Two electrons in an oblate quantum dot

Two electrons in a trap with frequencies 1, 1 and 1.5 have the relative Hamiltonian H = p² + ¼[x² + y² + 2.25z²] + λ/r on ℝ³, in oscillator units, with λ = 6. E₁ ≤ E₂ ≤ … are its singlet levels that are even in z, with angular momentum 0 about that axis.

Bounds, including ρ, are rounded outwards (lower ones down, upper ones up). Gaps come from the printed numbers.

At λ = 0, the levels 1.5(i + ½) + (j + 1), with i even and j = 0, 2, …, begin with 1.75 at (0, 0), 3.75 at (0, 2), 4.75 at (2, 0), 5.75 at (0, 4), 6.75 at (2, 2), 7.75 at (0, 6), 7.75 at (4, 0) and 8.75 at (2, 4). The tangent 6/r ≥ 9/2.42 − 3r²/2.42³ takes 0.8467 off each squared trap frequency, leaving modes 1.1846 and 0.3915. So E₁ ≥ 4.702 from 3.7190 + 0.5 × 1.1846 + 1 × 0.3915 and E₂ ≥ 5.485 from 3.7190 + 0.5 × 1.1846 + 3 × 0.3915.

Trial functions are rᵏ Y(l, m = 0) exp(−0.3r²), with θ the angle from the z axis and |l| ≤ k ≤ D. H sends rᵏ to [l(l + 1) − k(k + 1)]rᵏ⁻² + λrᵏ⁻¹ + (1.2k + 1.8)rᵏ + (−0.11 + 0.3125 cos²θ)rᵏ⁺², and between l = 0, 2 and 4, cos²θ has diagonal 1/3, 11/21, 39/77 and couplings √(4/45) and √(16/245).

Levels rise with λ, and if Eₙ₊₁ ≥ ρ, a state with mean η < ρ and variance σ² proves Eₙ ≥ η − σ²/(ρ − η). So start from E₈ ≥ 8.75, and raise λ while the Ritz value of E₇ (D = 28) stays under that.
λ | Ritz values just below η | η − σ²/(ρ − η) | from here on
1.9 | 5.77, 6.70, 7.55, 8.53 | 8.6858 − (2.9×10⁻¹⁷)/(8.75 − 8.6858) | E₇ ≥ 8.685
2.1 | 4.94, 5.87, 6.79, 7.63 | 8.6141 − (2.3×10⁻¹⁷)/(8.685 − 8.6141) | E₆ ≥ 8.614
4.4 | 4.52, 6.06, 6.94, 7.82 | 8.5465 − (1.1×10⁻¹⁸)/(8.614 − 8.5465) | E₅ ≥ 8.546
6 | 5.27, 6.77, 7.61 | 8.4693 − (3.6×10⁻¹⁸)/(8.546 − 8.4693) | E₄ ≥ 8.469

At λ = 6, take ρ = 8.469. On the lowest three Ritz vectors, each negative eigenvalue μ of H − ρ against (H − ρ)² gives one of Lehmann's lower bounds ρ + 1/μ, from E₃ down. E₁'s gap is relative to its Coulomb shift 3.52.
D | functions | E₃ | E₂ | E₁ | σ² for E₁ | gap | time
4 | 9 | [7.29, 7.67] | [6.55, 6.84] | [5.2697, 5.2783] | 0.021 | 0.24% | 8 ms
6 | 16 | [7.580, 7.618] | [6.761, 6.776] | [5.27486, 5.27508] | 0.00067 | 0.0063% | 10 ms
8 | 25 | [7.6127, 7.6144] | [6.77167, 6.77221] | [5.2749932, 5.2749986] | 1.7×10⁻⁵ | 0.00015% | 10 ms
12 | 49 | [7.6141780, 7.6141797] | [6.77210127, 6.77210172] | [5.274996839, 5.274996842] | 7.4×10⁻⁹ | 8.5×10⁻⁸% | 30 ms
For E₁ alone, ρ = 5.485 would have served too. E₁'s trial state has weights 0.8783, 0.1168, 0.0048, 0.0001 in l = 0, 2, 4, 6, and under 0.0001 in each other l.